Anisotropic chiral Rabi model with a Kerr term and a cross-Kerr term: bounds on ⟨σz⟩

A doublet (σz = ±1, σ₊ = σ₋† = |↑⟩⟨↓|) couples to untruncated oscillators a and b. In units of a's quantum,
H = a†a + 0.75b†b + 0.05a†²a² + 0.1a†a b†b + 0.6(aσ₊ + a†σ₋) + 0.2(b†σ₊ + bσ₋).
Enclose ⟨σz⟩ in the lowest of the states that H connects to |0,0,↓⟩ (no quanta in a, none in b).

Bounds, which may include a small safety margin, are rounded outwards (lower ones down, upper ones up), and pivots are rounded down. Widths come from the printed numbers.

aσ₊ annihilates |0,0,↓⟩, and b†σ₊ and a†σ₋ alternately generate |0,0,↓⟩, |0,1,↑⟩, |1,1,↓⟩, |1,2,↑⟩, |2,2,↓⟩, …. In this chain d(n) = ⟨n|H|n⟩ and β(n) = ⟨n−1|H|n⟩², counting sites from 0.
|j,j,↓⟩: d(2j) = j + 0.75j + 0.05j(j−1) + 0.1j² = 0.15j² + 1.7j, β(2j) = 0.36j.
|j,j+1,↑⟩: d(2j+1) = j + 0.75(j+1) + 0.05j(j−1) + 0.1j(j+1) = 0.15j² + 1.8j + 0.75, β(2j+1) = 0.04(j+1).
Thus d = 0, 0.75, 1.85, 2.7, 4, 4.95, 6.45, 7.5, … and β = 0, 0.04, 0.36, 0.08, 0.72, 0.12, 1.08, 0.16, ….

The lowest state is a trial state for H + εσz, whose lowest level therefore obeys E(ε) ≤ E(0) + ε⟨σz⟩. So E(0) is needed from above, and E(±ε) from below. The state ψ = (100, −32, 10, −1) has Σψ² = 11125 and Σdψ² = 768 + 185 + 2.7 = 955.7, and the links subtract 2(3200√0.04 + 320√0.36 + 10√0.08) ≥ 1669.6, so ⟨H⟩ ≤ (955.7 − 1669.6)/11125 ≤ −0.0641. Its own value of σz, (−10000 + 1024 − 100 + 1)/11125 ≈ −0.816, is no bound.

For ε = 0.05, d(2j) = 0.15j² + 1.7j − 0.05 and d(2j+1) = 0.15j² + 1.8j + 0.8. For any weight q > 0, a link can lower the energy by at most qψ(n)² + (β/q)ψ(n−1)², by a completed square. So H ≥ diag R, with R(n) = d(n) − q(n) − β(n+1)/q(n+1) and q(0) = 0. The weights q(2j) = 1.6j and q(2j+1) = 1.25(j+1) give
R(2j) = 0.15j² + 1.7j − 0.05 − 1.6j − 0.032 = 0.15j² + 0.1j − 0.082,
R(2j+1) = 0.15j² + 1.8j + 0.8 − 1.25(j+1) − 0.225 = 0.15j² + 0.55j − 0.675.
Beyond site 3, R(n) ≥ R(4) = 0.718 ≥ x = −0.1062, so there the pivots of H − x, eliminated inwards by p(n) = d(n) − x − β(n+1)/p(n+1), are at least q(n). From q(4) = 3.2, rounding down:
p(3): 2.8562 − 0.72/3.2 → 2.6312
p(2): 1.9062 − 0.08/2.6312 → 1.8757
p(1): 0.9062 − 0.36/1.8757 → 0.7142
p(0): 0.0562 − 0.04/0.7142 → 0.0001
All are positive, so E(0.05) ≥ −0.1062.

For ε = −0.05, d(2j) = 0.15j² + 1.7j + 0.05 and d(2j+1) = 0.15j² + 1.8j + 0.7. The same q gives R(2j) = 0.15j² + 0.1j + 0.018 and R(2j+1) = 0.15j² + 0.55j − 0.775. Beyond site 3, R(n) ≥ R(4) = 0.818 ≥ x = −0.025, and from q(4) = 3.2:
p(3): 2.675 − 0.72/3.2 → 2.45
p(2): 1.925 − 0.08/2.45 → 1.8923
p(1): 0.725 − 0.36/1.8923 → 0.5347
p(0): 0.075 − 0.04/0.5347 → 0.0001
So E(−0.05) ≥ −0.025.

Hence ⟨σz⟩ ≥ (−0.1062 + 0.0641)/0.05 = −0.842 and ⟨σz⟩ ≤ (−0.0641 + 0.025)/0.05 = −0.782. With more digits in the energies:
last site kept | ε | lower | upper | width/range of σz
1 | ±0.1 | −1.02 | 0.76 | 0.89
1 | ±0.01 | −2.56 | 0.97 | 1.8
1 | ±0.001 | −18.4 | 16.8 | 18
3 | ±0.1 | −0.86 | −0.75 | 0.055
3 | ±0.01 | −0.822 | −0.807 | 0.0075
3 | ±0.001 | −0.840 | −0.790 | 0.025
6 | ±0.1 | −0.86 | −0.75 | 0.055
6 | ±0.01 | −0.8195 | −0.8097 | 0.0049
6 | ±0.001 | −0.81520 | −0.81423 | 4.9e-4

The curvature −E″(0) ≈ 0.96 adds about 0.96|ε| to the width at small ε, while errors in the energies are divided by |ε|. From the row with last site 6 and ε = ±0.001, −0.81520 ≤ ⟨σz⟩ ≤ −0.81423.